Two spin-½ fermions in a double well, in one dimension

Two spin-½ fermions (ħ = m = 1) move in the continuum on the whole line, in the potential v(x) = −4 exp(−(x + 1.25)²/0.5625) − 4.5 exp(−(x − 1.25)²/0.5625). They have the Gaussian repulsion w(r) = exp(−r²). E is the lowest singlet, and E′ the lowest triplet.

Bounds, including those on v, orbital energies and Onsager's cost, are rounded outwards (lower ones down, upper ones up). Tabulated gaps come from the printed numbers.

Cutting the line at ±5 with Neumann conditions can only lower E, and v ≥ −0.001 outside. With one or two particles out there, their repulsion dropped and the rest bounded as below, the energy is at least −2.847 − 0.001 = −2.848 or −2 × 0.001 = −0.002. So a lower bound for |x| < 5 holds on the whole line, up to −2.848.

Inside the cuts, orbitals 1 to 3 have energies of at least −2.847, −2.448, −0.498. Dropping w gives E ≥ −2 × 2.847 = −5.694.

Onsager: w is positive definite, so the two particles with countercharges 0.6 and 1 at −1.25 and 1.25 have energy ≥ 0, self-terms included. In place of their repulsion, v gains 0.6w(|x + 1.25|) + w(|x − 1.25|), at a cost of ½(2 + 0.6² + 1²)w(0) + 0.6w(2.5) ≤ 1.682. The new levels inside the cuts give E ≥ −2 × 2.033 − 1.682 = −5.748, worse than dropping w.

A preliminary trial state gives E ≤ −5.29. Bazley's inequality w ≥ P[P(w + c)⁻¹P]⁻¹P − c holds for any projection P and shift c > 0. If P keeps the orbital products with energy under the cutoff −5.29 + c, all others stay at or above −5.29, and a finite matrix gives the bound. For the orbitals (1,1) alone, ⟨w⟩ ≈ 0.724 would become 1/0.37166 − 2 ≈ 0.691 at c = 2. The cutoff −3.29 keeps (1,1), (1,2), (1,3) and (2,2), where 1/(w + 2) ≈ [[0.372, −0.024, 0.002, −0.005], [−0.024, 0.484, 0.012, 0.023], [0.002, 0.012, 0.420, 0.002], [−0.005, 0.023, 0.002, 0.374]]. From unrounded entries and orbital energies, H becomes [[−4.9940, 0.1346, −0.0162, 0.0287], [0.1346, −5.2148, −0.0582, −0.1280], [−0.0162, −0.0582, −2.9645, −0.0097], [0.0287, −0.1280, −0.0097, −4.2136]], which gives −5.295. The best trial state's main configurations in the first eight orbitals have these uncertified weights.
orbitals | energy | in that matrix's lowest state | in the best trial state
(1,2) | −2.847 − 2.448 = −5.295 | 0.8142 | 0.8183
(1,1) | −2 × 2.847 = −5.694 | 0.1715 | 0.1669
(2,2) | −2 × 2.448 = −4.896 | 0.0139 | 0.0141
(1,3) | −2.847 − 0.498 = −3.345 | 0.0004 | 0.0004
all others | – | under 0.0005 | 0.0003

Rayleigh–Ritz with walls at ±5 gives upper bounds, and gaps are relative to w's effect, 0.400.
c | cutoff | Neumann states | lower | upper | gap | time
2 | −3.29 | 4 | −5.2947 | −5.2922 | 0.63% | 20 ms
5 | −0.29 | 19 | −5.29362 | −5.29336 | 0.065% | 20 ms
10 | 4.71 | 65 | −5.293564 | −5.293543 | 0.0053% | 30 ms
30 | 24.71 | 234 | −5.2935602 | −5.2935564 | 0.00095% | 80 ms
Neumann cuts at ±2 give −5.984 inside and −4.848 outside, and walls there give −4.549. Neumann cuts at ±3 give −5.305 inside and −2.872 outside, and walls there give −5.282. Altogether −5.2935602 ≤ E ≤ −5.2935564. Even without w, the enclosures of the orbital energies would leave a gap of 2.2×10⁻⁶.

The same method encloses the other state.
state | bound without w (inside the cuts) | main orbitals and weight | lower | upper | minus E
lowest triplet | −5.295 | (1,2), over 99% | −5.271243 | −5.271227 | [0.0223134, 0.0223332]

Other repulsions give:
w | E | E′ − E
0.1 exp(−r²) | [−5.62218, −5.62216] | [0.32991, 0.32994]
0.25 exp(−r²) | [−5.51871, −5.51870] | [0.23011, 0.23014]
0.5 exp(−r²) | [−5.37708, −5.37707] | [0.09444, 0.09446]
1.5 exp(−r²) | [−5.27230, −5.27229] | [0.01181, 0.01183]